A lower bound from overlapping impurity models for a ring of 10 sites in the Hubbard model

The 10 sites have one orbital each, and the 10 bonds are 1–2–…–10 and 1–10. The Hamiltonian is H = −t Σ hᵢⱼ + U Σ nᵢ↑nᵢ↓, where hᵢⱼ = Σσ (c†ᵢσ cⱼσ + h.c.) hops along a bond. Here t = 1 and U = 2, so energies are in units of t.

We bound E₀, the lowest energy of this finite lattice model with nine electrons, by writing H as small impurity models plus free electrons.

Bounds are rounded outwards (lower ones down, upper ones up). Gaps and their percentages come from the printed numbers.

The one-electron levels are ±2, ±1.618 (twice) and ±0.618 (twice), so nine free electrons leave an open shell, with three in the two orbitals at −0.618. The best determinant found gives −8.366 and a Lanczos vector of spin 1/2 over 52,920 determinants gives E₀ ≤ −8.982. The difference, 0.616, serves as the correlation energy.

Let P be the spin-summed density matrix of free electrons at a temperature τ. For τ = 0.5, the best of seven tried for single sites, the chemical potential is −0.28 and the occupations, each rounded from its full value, are 1.94, 1.87 (×2), 1.32 (×2), 0.28 (×2), 0.04 (×2) and 0.02. In P, site i is tied to just one other orbital, its bath fᵢ ∝ Σ Pᵢⱼcⱼ over j ≠ i. Since 2n↑n↓ = (n − 1)² + (n − 1), we take from H, for each site, the two-orbital piece (nᵢ − 1)² − vΣσ(c†ᵢσfᵢσ + h.c.) + a(nᵢ − 1) + b(Σσ f†ᵢσfᵢσ − 1), with fᵢ normalized. What remains has no interaction, and the lowest energies of all the parts add up to a lower bound, although the fᵢ overlap. A piece's lowest energy is taken over all electron numbers. Below, fᵢ is row i of 100P, rounded and without its smallest entries, for the first of the equivalent sites; v, a and b are tuned; and the slack is the piece's mean in the symmetry-averaged trial state less its bound.

sites | fᵢ ∝ | v | a | b | energy ≥ | slack
1, 2, 3, 4, 5, 6, 7, 8, 9, 10 | 55c₂ + 55c₁₀ − 9c₄ − 9c₈ + 5c₃ + 5c₉ + 3c₆ | 0.44 | 0.59 | 0.32 | −0.5267 | 0.085

The 10 pieces add up to at least −5.267. H's one-body matrix less theirs has eigenvalues e = −1.986, −1.613 (twice), −0.821 (twice), −0.816 (twice), −0.354 (twice) and 0.097, and the remainder is Σ e(n − 1) over those orbitals, plus (U/2)(9 − 10) = −1. With 9 electrons Σ e(n − 1) is at least −3.790, so E₀ ≥ −1 − 3.79 − 5.267 = −10.057. The 10 pieces' slacks add up to 0.850, which is 79% of the 1.075 between this and the upper bound.

With P unrounded, τ sets how far the baths reach. A piece can also be a bond with its baths (orthogonalized to it and each other), any one-body terms and tuned shares of U. Each bound is found and verified in about 0.04 s for sites and 0.1 s for bonds, and gaps are shares of the correlation energy.

τ | neighbours' share of Σ Pᵢⱼ², i ≠ j | E₀ ≥ from 10 sites | gap | E₀ ≥ from 10 bonds | gap
0.1 | 90% | −10.135 | 187% | −9.723 | 120%
0.2 | 91% | −10.129 | 186% | −9.716 | 119%
0.3 | 92% | −10.104 | 182% | −9.673 | 112%
0.5 | 96% | −10.061 | 175% | −9.564 | 94%
0.7 | 98% | −10.067 | 176% | −9.564 | 94%
1 | 99% | −10.108 | 183% | −9.605 | 101%
2 | 99.9% | −10.183 | 195% | −9.657 | 110%

At τ = 0.5, the 10 connected triples with their baths (up to six orbitals, 3.6 s) give E₀ ≥ −9.241, a gap of 42%. Without baths, the bounds and gaps are −12.327 (543%) for sites, −11.382 (390%) for bonds, −10.082 (179%) for triples and −9.686 (114%) for connected sets of four. At best, −9.241 ≤ E₀ ≤ −8.982. At other U, the best of those temperatures give:

U | best determinant | E₀ ≤ | τ | E₀ ≥ from sites | gap | τ | E₀ ≥ from bonds | gap
0.5 | −11.3280 | −11.3674 | 0.1 | −11.6232 | 649% | 0.1 | −11.5114 | 365%
1 | −10.334 | −10.491 | 0.1 | −10.973 | 307% | 0.3 | −10.781 | 185%
4 | −5.336 | −6.853 | 1 | −8.677 | 120% | 1 | −7.711 | 57%
8 | −3.416 | −4.803 | 2 | −7.410 | 188% | 1 | −6.007 | 87%